Grand potential of free fermions on the stacked checkerboard lattice with two types of bond at T = 1/2

The infinite stacked checkerboard lattice has sites A and B in each cell (r₁,r₂,r₃). With a bare letter meaning cell 0, the bonds of type 1 are the translates of A–A(1,0,0), A–B, A–B(1,0,0), A–B(0,−1,0), A–B(1,−1,0) and B–B(0,1,0); those of type 2 are the translates of A–A(0,0,1) and B–B(0,0,1). Spinless fermions hop with the one-particle matrix h, whose elements are −3 on type 1 and −1 on type 2, at zero chemical potential. With Boltzmann's constant 1, bound W = −T ln 2 − Ω, where Ω is the grand potential per site.

Bounds are rounded outwards (lower ones down, upper ones up), and the gaps between them come from the printed numbers.

Over h's eigenvalues ε, Ω = ⟨ε⟩/2 − T⟨ln 2cosh(ε/2T)⟩. So W is the mean of g(x) = (1/2) ln cosh(√x) over the spectrum of x = h². As a sum of T ln(1 + x/ν²) over Matsubara frequencies ν, g has derivatives of alternating sign. The largest absolute row sum of h is 20, so x ≤ 400.

Summing the squares in a row of hᵏ gives the diagonal of h²ᵏ.
h²: 6×3² + 2×1² = 56; h⁴: 56² + 8×18² + 14×9² + 12×6² + 2×1² = 7296; h⁶: 4×396² + 2×369² + 324² + 2×216² + 2×165² + 4×162² + 8×135² + 2×108² + 26×54² + 42×27² + 12×9² + 2×1² = 1533836.

For k = 0, 1, …, the moments mₖ = ⟨xᵏ⟩ begin 1, 56, 7296, 1533836, 397787776, 113851470276, 34538071109820. The means of (400 − x)xᵏ begin 344, 15104, 1384564, 215746624, 45263640124, 11002517000580.

A Gauss, Radau or Lobatto rule replaces the spectrum by a few weighted nodes with the same moments up to order K, fixing none, one or both ends of x's range as nodes. The others are the roots of a polynomial that is orthogonal under the weight which vanishes at those ends. The rule integrates a Hermite interpolant of g, whose remainder has one sign, so rules with a node at 0 give lower bounds and the others upper bounds.
K = 1: Lobatto gives (43/50) g(0) + (7/50) g(400), so W ≥ 1.351.
   Gauss gives g(56), so W ≤ 3.396.
K = 2: Radau gives (65/114) g(0) + (49/114) g(912/7), so W ≥ 2.304.
   Radau gives 0.9660 g(1888/43) + (65/1914) g(400) ≈ 2.866 + 0.328, so W ≤ 3.194.
K = 3: Lobatto gives 0.4481 g(0) + 0.5344 g(91.67) + 0.01753 g(400) ≈ 0 + 2.373 + 0.169, so W ≥ 2.542.
   Gauss, from the roots of 208x² − 56263x + 1633160, gives 0.8878 g(33.07) + 0.11221 g(237.42) ≈ 2.245 + 0.826, so W ≤ 3.071.
K = 4: Radau, from the roots of 81658x² − 27713120x + 1374016847, gives 0.3041 g(0) + 0.6317 g(60.29) + 0.06419 g(279.1) ≈ 0 + 2.2335 + 0.5139, so W ≥ 2.747.
   Radau, from the roots of 36494x² − 7838880x + 197296991, gives 0.8399 g(29.12) + 0.15164 g(185.68) + 0.008474 g(400) ≈ 1.975 + 0.981 + 0.082, so W ≤ 3.038.

Gaps are relative to the last row's midpoint, W ≈ 2.94, and some odd K are skipped.
K | W ≥ | W ≤ | gap/W
5 | 2.812 | 3.008 | 6.7%
6 | 2.859 | 2.992 | 4.5%
7 | 2.880 | 2.978 | 3.3%
8 | 2.899 | 2.970 | 2.4%
10 | 2.920 | 2.961 | 1.4%
12 | 2.930 | 2.955 | 0.85%
14 | 2.934 | 2.950 | 0.54%
These rules and 14 exact moments took 0.2 s. The high-temperature series begins 14 − 304 + 766918/45 − 422649512/315 ≈ −1.325×10⁶, with growing terms. Over a range of T, K = 8 gives:
T | W ≥ | W ≤
2 | 2.0794 | 2.0823
1 | 2.605 | 2.635
1/2 | 2.899 | 2.970
1/4 | 3.047 | 3.143
1/8 | 3.121 | 3.230

Now reverse the hopping's sign on the bonds A–B and B–B(0,0,1) and their translates.
h²: 6×3² + 2×1² = 56; h⁴: 56² + 2×18² + 14×9² + 4×6² + 2×1² = 5064; h⁶: 2×315² + 2×276² + 2×222² + 2×108² + 2×93² + 6×54² + 26×27² + 4×18² + 28×9² + 8×3² + 2×1² = 530084.
The moments become 1, 56, 5064, 530084, 60299872, 7244641836, …, first differing at m₂. With the same K for both models, it takes K = 10 to prove that this lowers Ω, by W ≥ 2.967 against the old bound, W ≤ 2.961.